A donor in a parabolic dot and a magnetic field

The confinement has ω_x = 4, ω_y = 4 and ω_z = 4, and B = 3 lies along z. In effective atomic units and without spin, H = ½(p + A)² + 8x² + 8y² + 8z² − 1/r, with A = (−1.5y, 1.5x, 0). Enclose E, the lowest level with L_z = m = 0 and even parity under z → −z, in the 3D continuum.

Bounds, including intermediate ones, are rounded outwards (lower ones down, upper ones up). Gaps and percentages come from the printed numbers.

In this sector H = H₀ − 1/r with H₀ = ½p² + 9.125ρ² + 8z², where ρ² = x² + y². Its transverse frequency is 4.272. Its spectrum in the sector starts at E₀ = 4.272 + 0.5·4 ≈ 6.272.

Dropping the harmonic terms leaves the Coulomb level n = 1, so E ≥ −1/2. By the diamagnetic inequality, 0.175(p + A)² − 1/r ≥ −0.5/0.35. The rest of H is at least 4.981, so E ≥ 3.552. Giving 0.175p² to the attraction puts its level n = 1 at −0.5/0.35. Then H₀ − 0.175p² starts at 6.272·√0.65 ≥ 5.056. Together, E ≥ 3.627. From above, the trial function e^(−λr) with nℓ = 1s has ⟨H⟩ = 0.5λ² − λ + 26.25/λ², and λ = 3 gives E ≤ 4.417.

To prove E ≥ ε, show that H − ε has no negative eigenvalue. For a share t of the kinetic energy, write H − ε = [t(p² + λ²)/2 − 1/r] + W. The bracket is diagonal in the Sturmians, which are Coulomb functions with the common exponent λ and ⟨1/r⟩ = 1. Its entries are tλn − 1, with n = radial nodes + ℓ + 1, so only the first few are negative. If W ≥ 0, then W ≥ WP(PWP)⁻¹PW for any projector P (Aronszajn), and with P on a few Sturmians that leaves a finite matrix. For one function φ, with w = ⟨s, Wφ⟩ on each Sturmian s, the determinant changes sign, so that one negative eigenvalue is lifted, if ⟨φ, Wφ⟩ + Σw²/(tλn − 1) < 0. Sturmians left out of a table have w = 0.

Take t = 0.22, λ = 4 and ε = 3.779. Then H₀ − 0.11p² starts at 6.2720·√0.78 ≥ 5.5392. That is at least ε + tλ²/2 = 5.539, so W ≥ 0. For the single Sturmian φ with nℓ = 1s,
  Wφ = [3.12/r − 11.779 + 9.125ρ² + 8z²]φ.
The table has each operator's element between s and φ at λ = 1. By scaling, w is their sum with the weights −11.779/4 = −2.94475, 9.125/4³ ≈ 0.142578 and 8/4³ = 0.125, plus 3.12 for s = φ.
s (nℓ) | overlap | ρ² | z² | w | tλn − 1 | w²/(tλn − 1)
1s | 1 | 2 | 1 | 0.58541 | −0.12 | −2.8559
2s | −√2/2 | −3√2 | −3√2/2 | 1.2122 | 0.76 | 1.9335
3s | 0 | 2√3 | √3 | 0.71041 | 1.64 | 0.30773
3d | 0 | −√6 | √6 | −0.043057 | 1.64 | 0.00113
4s | 0 | −1 | −1/2 | −0.20508 | 2.52 | 0.016690
4d | 0 | 1 | −1 | 0.017578 | 2.52 | 1.23e-4
The last column and ⟨φ, Wφ⟩ = 0.58541 add up to −0.011 < 0. That lifts the bracket's only negative entry, so E ≥ 3.779.

Now P takes all Sturmians with n ≤ N. The upper bound is Rayleigh–Ritz's in the same shells, with its own λ, and both are checked in interval arithmetic.
N | functions | λ | t | lower | upper | gap/binding | seconds, given λ
1 | 1 | 4 | 0.22 | 3.779 | 4.42 | 0.26 | 0.02
2 | 2 | 5.5 | 0.1353 | 3.785 | 3.91 | 0.050 | 0.03
3 | 4 | 6.5 | 0.102 | 3.7887 | 3.819 | 0.012 | 0.02
5 | 9 | 5 | 0.1572 | 3.79262 | 3.7951 | 0.0010 | 0.02
7 | 16 | 5 | 0.1572 | 3.792732 | 3.792879 | 5.9e-5 | 0.03
10 | 30 | 8 | 0.07044 | 3.792807 | 3.7928243 | 7.0e-6 | 0.04
14 | 56 | 10 | 0.046 | 3.792822963 | 3.792822974 | 4.4e-9 | 0.02
With E₀ ≈ 6.2720018727, the binding energy obeys 2.479178898 ≤ E₀ − E ≤ 2.479178910, and relative gaps use its lower end. The earlier lower bounds fall short of the best upper one by 173% (free atom), 9.7% (diamagnetic inequality), 6.7% (shared kinetic energy) and 0.56% (one-function projection). For a host like InAs (mass 0.023, permittivity 15) the energy unit is 2.78 meV, so this level lies about 6.89 meV below E₀ at 1.66 T.

Keeping only the lowest angular momenta, at N = 7 and the same λ, with t searched afresh:
max ℓ | its weight in ψ at N = 14 (uncertified) | lower | upper
0 | 0.99980 | 3.79258 | 3.7947
2 | 1.9e-4 | 3.792732 | 3.792880
4 | 3.9e-8 | 3.792732 | 3.792879

The best Ritz function's moments (uncertified), with the first trial's in brackets, are ⟨1/r⟩ ≈ 2.67 (3.00), ⟨ρ²⟩ ≈ 0.192 (0.222) and ⟨z²⟩ ≈ 0.101 (0.111).

Other levels, bounded the same way:
sector | level | lower | upper | level − E ≥ | ≤
m = 0, odd in z | 1 | 8.7105 | 8.7107 | 4.9176 | 4.9179
m = −1, even in z | 1 | 7.4623 | 7.4625 | 3.6694 | 3.6697
m = −1, odd in z | 1 | 11.8020 | 11.8022 | 8.0091 | 8.0094

The sector's lowest level of H + gρ² is concave in g, and its slope is the mean ⟨ρ²⟩. So the chords between lower bounds at ±g and E ≤ 3.792822974 enclose that mean.
g | lower at g | lower at −g | mean ≥ | ≤
3 | 4.334699218 | 3.168006479 | 0.180 | 0.209
0.3 | 3.850135195 | 3.734705168 | 0.1910 | 0.1938
0.03 | 3.798589844 | 3.787048029 | 0.19222 | 0.19250
The magnetic moment is −dE/dB = −0.75⟨ρ²⟩, so it lies between −0.14438 and −0.14416.